The bottom of a frustrated band on an infinite two-leg ladder

The operator cᵢ† puts a particle on site i. H is the sum of h over all shifts of the site numbers by multiples of 2. Enclose the lowest one-particle energy E₀ for
  (a) h = (c₁†c₂ + c₁†c₃ − c₂†c₄ + h.c.)
  (b) h = (−c₁†c₂ − c₁†c₃ + 2c₂†c₄ + h.c.) − c₁†c₁
  (c) h = (c₁†c₂ − 2c₁†c₃ + c₂†c₄ + h.c.) − c₁†c₁
  (d) h = (2c₁†c₂ + c₁†c₃ − c₂†c₄ + h.c.) + c₁†c₁ + c₂†c₂

Bounds are rounded outwards (lower ones down, upper ones up). Percentages come from the rounded numbers as printed.

(a) For amplitudes that gain a phase z = exp(ik) per cell, H becomes
  [z + z⁻¹, 1]
  [1, −z − z⁻¹]
Making every hopping negative can only lower E₀, as replacing ψ by |ψ| shows. The least ratio Hψ/ψ of any positive ψ is then a lower bound (Barta). With all hoppings negative and z = 1, (1, 1) goes to (−3, −3), so E₀ ≥ −3.

With the true signs, and x = cos k in [−1, 1], the leading minors of H + 2.3 are
  2x + 2.3 ≥ 0.3, least at x = −1
  −4x² + 4.29 ≥ 0.29, least at x = −1
The last is never negative and the others are positive, so by Sylvester's criterion E₀ ≥ −2.3. But det(H + 2.2) = −4x² + 3.84 is −0.16 at x = −1, so a level lies below −2.2.

Hence −2.3 ≤ E₀ ≤ −2.2, a gap of 4.5% of the upper bound's depth below the spectrum's mean (at 0). Numerically (uncertified) E₀ ≈ −2.2361, so the lower bound has 64% of the slack.

(b) Now H(z) is
  [−1 − z − z⁻¹, −1]
  [−1, 2z + 2z⁻¹]
With all hoppings negative and z = 1, (5, 8) goes to (−23, −37), so E₀ ≥ −37/8 ≥ −4.63.

With the true signs, the leading minors of H + 4.2 are
  −2x + 3.2 ≥ 1.2, least at x = 1
  −8x² + 4.4x + 12.44 ≥ 0.04, least at x = −1
So E₀ ≥ −4.2. But det(H + 4.1) = −8x² + 4.2x + 11.71 is −0.49 at x = −1, so a level lies below −4.1.

Hence −4.2 ≤ E₀ ≤ −4.1, a gap of 2.8% of the upper bound's depth below the spectrum's mean (at −1/2). Numerically E₀ ≈ −4.1926, so the upper bound has 93% of the slack.

(c) Now H(z) is
  [−1 − 2z − 2z⁻¹, 1]
  [1, z + z⁻¹]
With all hoppings negative and z = 1, (3, 1) goes to (−16, −5), so E₀ ≥ −16/3 ≥ −5.34.

With the true signs, the leading minors of H + 5.2 are
  −4x + 4.2 ≥ 0.2, least at x = 1
  −8x² − 12.4x + 20.84 ≥ 0.44, least at x = 1
So E₀ ≥ −5.2. But det(H + 5.1) = −8x² − 12.2x + 19.91 is −0.29 at x = 1, so a level lies below −5.1.

Hence −5.2 ≤ E₀ ≤ −5.1, a gap of 2.2% of the upper bound's depth below the spectrum's mean (at −1/2). Numerically E₀ ≈ −5.1401, so the lower bound has 60% of the slack.

(d) Now H(z) is
  [1 + z + z⁻¹, 2]
  [2, 1 − z − z⁻¹]
With all hoppings negative and z = 1, (1, 1) goes to (−3, −3), so E₀ ≥ −3.

With the true signs, the leading minors of H + 1.9 are
  2x + 2.9 ≥ 0.9, least at x = −1
  −4x² + 4.41 ≥ 0.41, least at x = −1
So E₀ ≥ −1.9. But det(H + 1.8) = −4x² + 3.84 is −0.16 at x = −1, so a level lies below −1.8.

Hence −1.9 ≤ E₀ ≤ −1.8, a gap of 3.6% of the upper bound's depth below the spectrum's mean (at 1). Numerically E₀ ≈ −1.8284, so the lower bound has 72% of the slack.